The magnetization curve of a spin-(1, ½, ½, ½) Heisenberg branched chain with four sites and one pendant spin per cell

Each cell n ∈ ℤ has spins aₙ, bₙ, cₙ and dₙ of lengths 1, ½, ½ and ½ (ħ = 1), and

H = H₀ − h Sᶻ_total, with H₀ = Σₙ [aₙ·bₙ + 0.25 (aₙ·aₙ₊₁ + bₙ·cₙ + cₙ·dₙ)].

Bound M, the ground state's Sᶻ per cell, for h ≥ 0.

Bounds on energies, M and h are rounded outwards (lower ones down, upper ones up). Widths come from the printed bounds.

Let e(h) be the ground-state energy per cell. At h = 1.4, the translates of

K = 0.7 a₁·b₁ + 0.3 a₂·b₂ + 0.25 a₁·a₂ + 0.25 b₁·c₁ + 0.25 c₁·d₁ − 0.84 aᶻ₁ − 0.56 aᶻ₂ − 0.96 bᶻ₁ − 0.44 bᶻ₂ − 1.4 cᶻ₁ − 1.4 dᶻ₁

add up to H. The lowest sectors of K begin at −2.722 for total Sᶻ = 1 (30 states), −3.0404 for 2 (17), −3.006 for 3 (6) and −2.625 for 4 (1). So e(1.4) ≥ −3.041.

Below, L ≤ e comes in the same way from clusters of up to ten spins, with optimized weights. These are separate certificates, which are not printed, and L(1.4) = −3.011 improves on the bound from K. A matrix-product state with ⟨H₀⟩ ≤ ε and magnetization m (both rounded safely) gives e ≤ U = ε − hm, rounded up. Reversing all spins shows that M ≥ 0 for h > 0. A ground state at h is a trial state at h′, so (h′ − h)M ≤ U(h) − L(h′), and the best h′ on each side gives the last column. A cluster certificate proves M = 2.5 for h > 2.048.

h | ε | m | U | L | proved M
0 | −1.4132 | 0 | −1.4132 | −1.443 | within ±0.23
0.2 | −1.3956 | 0.1278 | −1.4211 | −1.458 | 0 to 1.04
0.4 | −1.1379 | 1.1324 | −1.5908 | −1.628 | 0.66 to 1.31
0.6 | −1.0769 | 1.2533 | −1.8288 | −1.861 | 1.00 to 1.42
0.8 | −0.899 | 1.5 | −2.099 | −2.112 | 1.19 to 1.52
1 | −0.899 | 1.5 | −2.399 | −2.41 | 1.435 to 1.530
1.2 | −0.899 | 1.5 | −2.699 | −2.7089 | 1.467 to 1.560
1.4 | −0.899 | 1.5 | −2.999 | −3.011 | 1.47 to 1.69
1.6 | −0.5012 | 1.7594 | −3.3162 | −3.337 | 1.52 to 1.97
1.8 | −0.0326 | 2.0356 | −3.6966 | −3.71 | 1.79 to 2.23
2 | 0.5161 | 2.3233 | −4.1305 | −4.141 | 2.10 to 2.48
2.2 | 0.875 | 2.5 | −4.625 | −4.625 | 2.5

The trial energy −0.899 − 1.5h exceeds L(0.8) by at most 0.013 and L(1.4) by at most 0.012, so 1.5 − 0.013/(h − 0.8) ≤ M ≤ 1.5 + 0.012/(1.4 − h) in between. For 0.95 ≤ h ≤ 1.25, this keeps M within 1.41 to 1.58, where 3/2 is 3/5 of saturation. The trial state at h = 0.8 has, averaged over n, ⟨aᶻₙ⟩ = 0.560, ⟨bᶻₙ⟩ = −0.056, ⟨cᶻₙ⟩ = 0.496, ⟨dᶻₙ⟩ = 0.500, ⟨aₙ·bₙ⟩ = −0.935, ⟨aₙ·aₙ₊₁⟩ = −0.023, ⟨bₙ·cₙ⟩ = −0.079 and ⟨cₙ·dₙ⟩ = 0.247.

At h = 1.2, the rows 0.8 and 1.4 give (−2.112 + 2.699)/0.4 ≤ M ≤ (−2.699 + 3.011)/0.2. That interval depends on the cluster (a run of sites in the order a₁, b₁, c₁, d₁, a₂, …) as follows.

best of up to three clusters of each length, by the sum of both L | L(0.8) | L(1.4) | M(1.2) | width, as a part of saturation | time
a₁…a₂ | −2.207 | −3.059 | 1.23 to 1.80 | 23% | 0.09 s
a₁…b₂ | −2.142 | −3.041 | 1.39 to 1.71 | 13% | 0.1 s
a₁…c₂ | −2.14 | −3.04 | 1.39 to 1.71 | 13% | 0.1 s
a₁…d₂ | −2.14 | −3.04 | 1.39 to 1.71 | 13% | 0.1 s
d₁…d₃ | −2.14 | −3.04 | 1.39 to 1.71 | 13% | 0.4 s
first table (up to 10 spins) | −2.112 | −3.011 | 1.467 to 1.560 | 3.7% | 2 s

The rounded table can't prove an exactly flat plateau, but it limits how wide one can be. A state of magnetization M has ⟨H₀⟩ ≥ L + hM for every row of the first table. To be a ground state it must lie at or below every trial energy, which is possible only between the fields listed here for chosen values of M.

M | ⟨H₀⟩ ≥ | lowest h | highest h
1/2 | −1.358 | (−1.358 + 1.4132)/0.5 ≥ 0.11 | (−1.1379 + 1.358)/(1.1324 − 0.5) ≤ 0.35
3/2 | −0.9089 | (−0.9089 + 1.0769)/(1.5 − 1.2533) ≥ 0.68 | (−0.5012 + 0.9089)/(1.7594 − 1.5) ≤ 1.58